Bounds on the magnetization curve of the spin-1/2 Heisenberg antiferromagnet on a seven-coordinated trigonal net, J = (1, 1, 1/2)

Spins 1/2 sit on an infinite seven-coordinated trigonal net. Its 3D cell has two sites (A1, A2), and A2(−1,−1,0) is A2 shifted by (−1,−1,0) cells. Each cell's seven bonds form three symmetry classes:
class 1, J₁ = 1: A1–A2(−1,−1,0), A1–A2(−1,0,−1), A1–A2(0,−1,−1) (making sheets)
class 2, J₂ = 1: A1–A2 (making dimers)
class 3, J₃ = 1/2: A1–A2(−1,0,0), A1–A2(0,−1,0), A1–A2(0,0,−1) (making sheets)
H = Σ J Sᵢ·Sⱼ − h Σ Sᶻᵢ counts each bond once, with ħ = 1. Bound the ground-state energy per site e at every h ≥ 0, and the field h* at which all spins become polarized.

Decimal bounds and ranges are rounded outwards (lower ends down, upper ends up). Gaps and the trial energy's size come from the rounded bounds.

Let c₁, c₂, c₃ be the mean of ⟨S·S⟩ over each class, and m that of ⟨Sᶻ⟩. Then e = (3/2)c₁ + (1/2)c₂ + (3/4)c₃ − hm. A piece with total spin T has Tᶻ ≤ T, so any rising line under its levels, plotted against T, is an operator inequality in Tᶻ. Averaged over the piece's symmetry copies, it holds for these means in any state. S₁, S₂, … are a piece's spins as listed, and a sum of spins shares its letter with its quantum number.

The bond A1–A2(−1,−1,0) has levels −3/4, 1/4 at T = 0, 1, so c₁ ≥ max[−3/4, 2m − 3/4].
The bond A1–A2 likewise gives c₂ ≥ max[−3/4, 2m − 3/4].
The bond A1–A2(−1,0,0) likewise gives c₃ ≥ max[−3/4, 2m − 3/4].
(a) On the seven-arm star {A1, A2, A2(−1,0,0), A2(0,−1,0), A2(0,0,−1), A2(−1,−1,0), A2(−1,0,−1), A2(0,−1,−1)}, K = S₂+…+S₈ and T = S₁+K give S₁·K = (1/2)T(T+1) − (1/2)K(K+1) − 3/8. Its lowest level for each T is −3/4, −5/4, −7/4, −9/4, 7/4 at T = 0, 1, 2, 3, 4, and Tᶻ averages to 8m. So
  3c₁ + c₂ + 3c₃ ≥ max[−9/4, 32m − 57/4].
(b) On the four-arm star {A1, A2, A2(−1,−1,0), A2(−1,0,−1), A2(0,−1,−1)}, K = S₂+S₃+S₄+S₅ and T = S₁+K give S₁·K = (1/2)T(T+1) − (1/2)K(K+1) − 3/8. Its lowest level for each T is −1, −3/2, 1 at T = 1/2, 3/2, 5/2, and Tᶻ averages to 5m. So
  3c₁ + c₂ ≥ max[−3/2, (25/2)m − 21/4].

Minimizing e under these, with c₁ ≤ 1/4, c₂ ≤ 1/4, c₃ ≤ 1/4 and |m| ≤ 1/2, gives a broken line:
h | optimal c₁, c₂, c₃ | optimal m | e ≥
0 to 2 | −3/8, −3/8, −1/4 | 3/16 | −15/16 − (3/16)h
2 to 11/2 | −9/28, −9/28, −9/28 | 3/14 | −99/112 − (3/14)h
above 11/2 | 1/4, 1/4, 1/4 | 1/2 | 11/16 − (1/2)h
As e is concave in h, and its slope is at least −1/2, only the corners need proof, each by a positive combination of the inequalities:
  h = 0: e = (1/4)(3c₁ + c₂ + 3c₃) + (1/4)(3c₁ + c₂) ≥ −9/16 − 3/8 = −15/16
  h = 2: e = (3/4)(c₁ − 2m) + (1/4)(c₂ − 2m) + (1/4)(3c₁ + c₂ + 3c₃) ≥ −9/16 − 3/16 − 9/16 = −21/16
  h = 11/2: e = (3/2)(c₁ − 2m) + (1/2)(c₂ − 2m) + (3/4)(c₃ − 2m) ≥ −9/8 − 3/8 − 9/16 = −33/16

Trial states give upper bounds. In the cone state the spins have azimuth 0° at A1, 180° at A2 in every cell, and one polar angle θ. So e ≤ −(11/16) sin²θ + (11/16) cos²θ − (1/2)h cos θ, which is least at cos θ = (2/11)h, up to 1.
State 1 has A1 down and the rest up: c₁ = −1/4, c₂ = −1/4, c₃ = −1/4 and m = 0, so e ≤ −11/16.
State 2 has all spins up: c₁ = 1/4, c₂ = 1/4, c₃ = 1/4 and m = 1/2, so e ≤ 11/16 − (1/2)h.

The pieces are added one at a time below. Gaps are relative to 0.687, the size of the trial energy at h = 0. The last column is what the inequalities allow once e is at most the trial energy, before that is rounded.
h | e ≥ from bonds | with (a) | with (b) | e ≤ | gap | m over its saturated value
0 | −2.063 | −1.313 | −0.938 | −0.687 (state 1) | 37% | ≤ 0.50
1 | −2.063 | −1.313 | −1.125 | −0.732 (cone) | 57% | ≤ 0.60
2 | −2.063 | −1.313 | −1.313 | −0.869 (cone) | 65% | ≤ 0.69
3 | −2.063 | −1.527 | −1.527 | −1.096 (cone) | 63% | 0.10 to 0.78
4 | −2.063 | −1.742 | −1.742 | −1.414 (cone) | 48% | 0.23 to 0.87
5 | −2.063 | −1.956 | −1.956 | −1.823 (cone) | 19% | 0.35 to 0.96

Above h = 11/2 the lower bound equals the polarized state's energy, so h* ≤ 11/2 = 5.5. The cone is lower than that state up to h = 11/2. So h* = 11/2 exactly.